Classical spins with pseudo-dipolar terms on the pyrochlore lattice, with J₁ and P₂

The infinite pyrochlore lattice has sites (0,0,0), (1,1,0), (1,0,1), (0,1,1), repeated with periods (2,2,0), (2,0,2) and (0,2,2), with metric R² = x² + y² + z². Each site has a classical unit vector S in three dimensions, and each pair of class 1 has the energy J₁ S·S′ and each pair of class 2 has the energy P₂(n·S)(n·S′). For the separation (x, y, z) from S to S′, n is the shortest integer vector along it.

class | R² | example | pairs per site
1 | 2 | (0,0,0) to (1,1,0) | 3
2 | 6 | (0,0,0) to (2,−1,1) | 6

Bound the ground-state energy per site, E₀, for (J₁, P₂) = (−5, 1), (−1, 2), (1, −2) and (−2, −1).

Decimal bounds are rounded outwards (lower ones down, upper ones up). Gaps come from the printed bounds.

The Luttinger–Tisza method relaxes |S| = 1 on every site to ⟨|S|²⟩ = 1 on average. The energy is then a quadratic form in Fourier modes, so E₀ ≥ min λ(k), where λ is the lowest eigenvalue of Λ = ½ Σ M e^(ik·r), summed over the separations r from one sublattice to another, with M the matrix of a bond S·MS′. Here k·r = ux + vy + wz, and the sublattices are those of (0,0,0), (0,1,1), (1,0,1) and (1,1,0). The entries of Λ are too long to list.

Symmetric points of the zone, with some exact eigenvalues, are:
k₁ = (0°, 0°, 0°): −J₁ − 10P₂ (×3), 2P₂ − J₁ (×2), 8P₂ − J₁, and six more
k₂ = (90°, 0°, 0°): J₁ − 8P₂ (×2), J₁ − 4P₂ (×2), −J₁ (×2), J₁ (×2), 4P₂ − J₁ (×2), 8P₂ − J₁ (×2)
k₃ = (90°, 45°, 0°)
k₄ = (45°, 45°, 45°): −J₁ − 8P₂, 0 (×3), and eight more

For (−5, 1), the largest singular value of M is 5 in class 1 and 6 in class 2, so term by term E₀ ≥ −3·5 − 6·6 = −51.
In floating point, λ = −5, −13, −15.5992, −20.7916 at the symmetric points. The least found is −20.7916, at k₄. A grid of N steps along each reciprocal period misses at most B(2π/N)²/8, where B sums bounds on Λ's second derivatives in those phases. With B = 183/4, the grids N = 8, 64, 8192 (refined only where needed, in interval arithmetic) each have the least λ = −20.7916, and so prove E₀ ≥ −24.4, −20.847, −20.7917, in 10 s. The eigenvector at (45°, 45°, 45°) would need |S|² = (0, 4/3, 4/3, 4/3) on the sublattices.
Noncoplanar spins, optimized in the 32-site cell with periods (4,4,0), (4,0,4), (0,4,4) (directions not listed), have energies per site, coupling by coupling, of (−9.27848, −10.73280) and E ≤ −20.0112. So −20.7917 ≤ E₀ ≤ −20.0112. Relative to the size of the upper bound, the gaps were 155% (terms) and 3.9% (Luttinger–Tisza).

For (−1, 2), the largest singular value of M is 1 in class 1 and 12 in class 2, so term by term E₀ ≥ −3·1 − 6·12 = −75.
Here λ = −19, −17, −23.1200, −23.8052 at the symmetric points. The least found is −26.6789, at k = (61.5°, 61.5°, 0°). With B = 339/4, the grids N = 8, 64, 8192 have the least λ = −25.8186, −26.6755, −26.6789, and so prove E₀ ≥ −32.4, −26.778, −26.6790, in 20 s. The eigenvector there would need |S|² = (1.16, 0.84, 0.84, 1.16) on the sublattices.
Coplanar spins, optimized in the 12-site cell with periods (2,0,2), (0,4,0), (−2,2,4) (directions not listed), have energies (−0.9377, −24.4534) and E ≤ −25.3911. So −26.6790 ≤ E₀ ≤ −25.3911. The gaps were 195% (terms) and 5.1% (Luttinger–Tisza).

For (1, −2), the largest singular value of M is 1 in class 1 and 12 in class 2, so term by term E₀ ≥ −3·1 − 6·12 = −75.
Here λ = −21.9706, −17, −16.1249, −15.9110 at the symmetric points. The least found is −21.9706, at k₁. With B = 339/4, the grids N = 8, 64, 8192 each have the least λ = −21.97056, and so prove E₀ ≥ −28.6, −22.08, −21.9706, in 5 s.
Noncoplanar spins with periods (2,2,0), (2,0,2), (0,2,2), pointing along [−239,1971,−239] at (0,0,0); [−239,1971,239] at (1,1,0); [239,1971,239] at (1,0,1); [239,1971,−239] at (0,1,1), have energies (2.88573, −24.85629) and E ≤ −21.9705. So −21.9706 ≤ E₀ ≤ −21.9705. The gaps were 241% (terms) and 0.00046% (Luttinger–Tisza, all from the grid and rounding).

For (−2, −1), the largest singular value of M is 2 in class 1 and 6 in class 2, so term by term E₀ ≥ −3·2 − 6·6 = −42.
Here λ = −18.3041, −6, −6.3166, −10.3109 at the symmetric points. The least found is −18.3041, at k₁. With B = 87/2, the grids N = 8, 64, 8192 each have the least λ = −18.3041, and so prove E₀ ≥ −21.7, −18.357, −18.3042, in 2 s.
Noncoplanar spins with periods (2,2,0), (2,0,2), (0,2,2), pointing along [−1989,151,151] at (0,0,0); [−1989,151,−151] at (1,1,0); [−1989,−151,151] at (1,0,1); [−1989,−151,−151] at (0,1,1), have energies (−5.9088, −12.3953) and E ≤ −18.3041. So −18.3042 ≤ E₀ ≤ −18.3041. The gaps were 129% (terms) and 0.00055% (Luttinger–Tisza, all from the grid and rounding).